Blume–Emery–Griffiths model on the hyperkagome lattice, with J₁, K₁ and D

The infinite hyperkagome lattice has sites (1,−1,−1), (2,0,−1), (−1,1,−1), (1,0,0), (0,1,0), (−1,2,0), (−1,−1,1), (0,0,1), (2,2,1), (0,−1,2), (2,1,2), (1,2,2), repeated with periods (4,0,0), (0,4,0) and (0,0,4), with metric R² = x² + y² + z². Each site has a spin S = 0 or ±1, and H = Σ J SᵢSⱼ + Σ K Sᵢ²Sⱼ² + Σ D Sᵢ², counting each pair once, with couplings labelled by symmetry class.

class | R² | example | pairs per site
1 | 2 | (1,0,0) to (0,1,0) | 2

Bound the ground-state energy per site, E₀, for (J₁, K₁, D) = (3, 1, 1), (6, 5, 2) and (2, −2, 1).

With spatial averages Q = ⟨S²⟩, C = ⟨SᵢSⱼ⟩ and X = ⟨Sᵢ²Sⱼ²⟩, the energy per site is E = 2J₁C₁ + 2K₁X₁ + DQ. An inequality that holds in every state of a small cluster can be averaged over all the cluster's symmetry images. That makes it a linear constraint on these moments in any configuration, periodic or not. Below, a, b, c, … are the values on a cluster's sites, in order, and brackets give the classes of their pairs. Each step adds a constraint that the last optimum violates, and minimizes E again. The steps were picked from a wider search, with the final certificate known.

For (3, 1, 1), E = Q + 6C₁ + 2X₁. Term by term, E ≥ −6 at the moments (Q, C₁, X₁) = (0, −1, 0).
On the pair a (1,0,0), b (0,1,0) [in class 1], ab + a²b² ≥ 0 in all 3² states, so L₁ = C₁ + X₁ ≥ 0. It was −1 at the last optimum; now linear programming gives E ≥ −4 at (0, −1, 1).
On the sites of L₁, b² − a²b² ≥ 0 in all 3² states, so L₂ = Q − X₁ ≥ 0. It was −1; now E ≥ −3 at (1, −1, 1).
On the equilateral triangle a (1,0,0), b (0,1,0), c (0,0,1) [all pairs in class 1], 2a² + 2b² + 2c² + 3ab + 3ac + 3bc − a²b² − a²c² − b²c² ≥ 0 in all 3³ states, so L₃ = 2Q + 3C₁ − X₁ ≥ 0. It was −2; now E ≥ −1 at (1, −1/2, 1/2).
On the sites of L₁, −a² − b² + a²b² ≥ −1 in all 3² states, so L₄ = 1 − 2Q + X₁ ≥ 0. It was −1/2; now E ≥ −2/3 at (2/3, −1/3, 1/3).
The certificate is E + 2/3 = (5/2)L₁ + (7/6)L₃ + (2/3)L₄, in which no term is negative. From above, a search of periodic cells suggests S = −1 at (1,0,0), (2,2,1), (0,3,2), (3,1,3); S = +1 at (0,1,0), (3,3,1), (1,2,2), (2,0,3); otherwise S = 0, with periods (4,0,0), (0,4,0), (0,0,4) (12-site cell). Per cell SᵢSⱼ sums to −8 over 24 pairs, which matches the optimum, so E₀ = −2/3.
Relative to the ordering energy (a uniformly random configuration’s energy minus this one’s), 14/9 + 2/3 = 20/9, the gap went 240%, 150%, 105%, 15%, 0, and dropping one constraint reopens it to 38% (L₁), 105% (L₃) or 15% (L₄). For general couplings the multipliers are (4K₁ + D)/2 on L₁, (4J₁ − 4K₁ − D)/6 on L₃ and (2J₁ − 2K₁ − 2D)/3 on L₄. Varying D alone, the proof holds for −4 ≤ D ≤ 2. Below −4 the structure is beaten by S = −1 at (1,0,0), (0,1,0), (2,2,1), (2,1,2), (0,3,2), (1,3,3); otherwise S = +1, with periods (4,0,0), (0,4,0), (0,0,4) (12-site cell), with moments (1, −1/3, 1). Above 2 it is beaten by S = 0 everywhere, with moments (0, 0, 0).

For (6, 5, 2), E = 2Q + 12C₁ + 10X₁. With L₁ to L₄, E ≥ 0 at (0, 0, 0).
The certificate is E = (21/2)L₁ + (1/2)L₃ + Q. Take S = 0 everywhere. Per cell SᵢSⱼ sums to 0 over 24 pairs, which matches the optimum, so E₀ = 0.
Relative to the ordering energy, 52/9, dropping one constraint reopens the gap to 52% (L₁). Dropping just L₃ costs nothing. As X₁ = (3/4)L₁ − (1/4)L₃ + (1/2)Q, and X₁ ≥ 0 always, any configuration within ε of E₀ has 0 ≤ X₁ ≤ (1/2)ε.

For (2, −2, 1), E = Q + 4C₁ − 4X₁. With L₁ to L₄, E ≥ −13/3 at (1, −1/3, 1).
The certificate is E + 13/3 = (4/3)L₃ + (5/3)(1 − Q) + (8/3)(1 − X₁). Take S = −1 at (1,0,0), (0,1,0), (2,2,1), (2,1,2), (0,3,2), (1,3,3); otherwise S = +1, with periods (4,0,0), (0,4,0), (0,0,4) (12-site cell). Per cell SᵢSⱼ sums to −8 over 24 pairs, which matches the optimum, so E₀ = −13/3.
Relative to the ordering energy, −10/9 + 13/3 = 29/9, dropping one constraint reopens the gap to 83% (L₃). In this structure (1,0,0), (3,1,3) and (3,3,1) and their periodic copies can each change at no cost, and no two share a term, so the residual entropy is at least (1/4) ln 2 per site.

The searches whose results were kept took 0.1 s.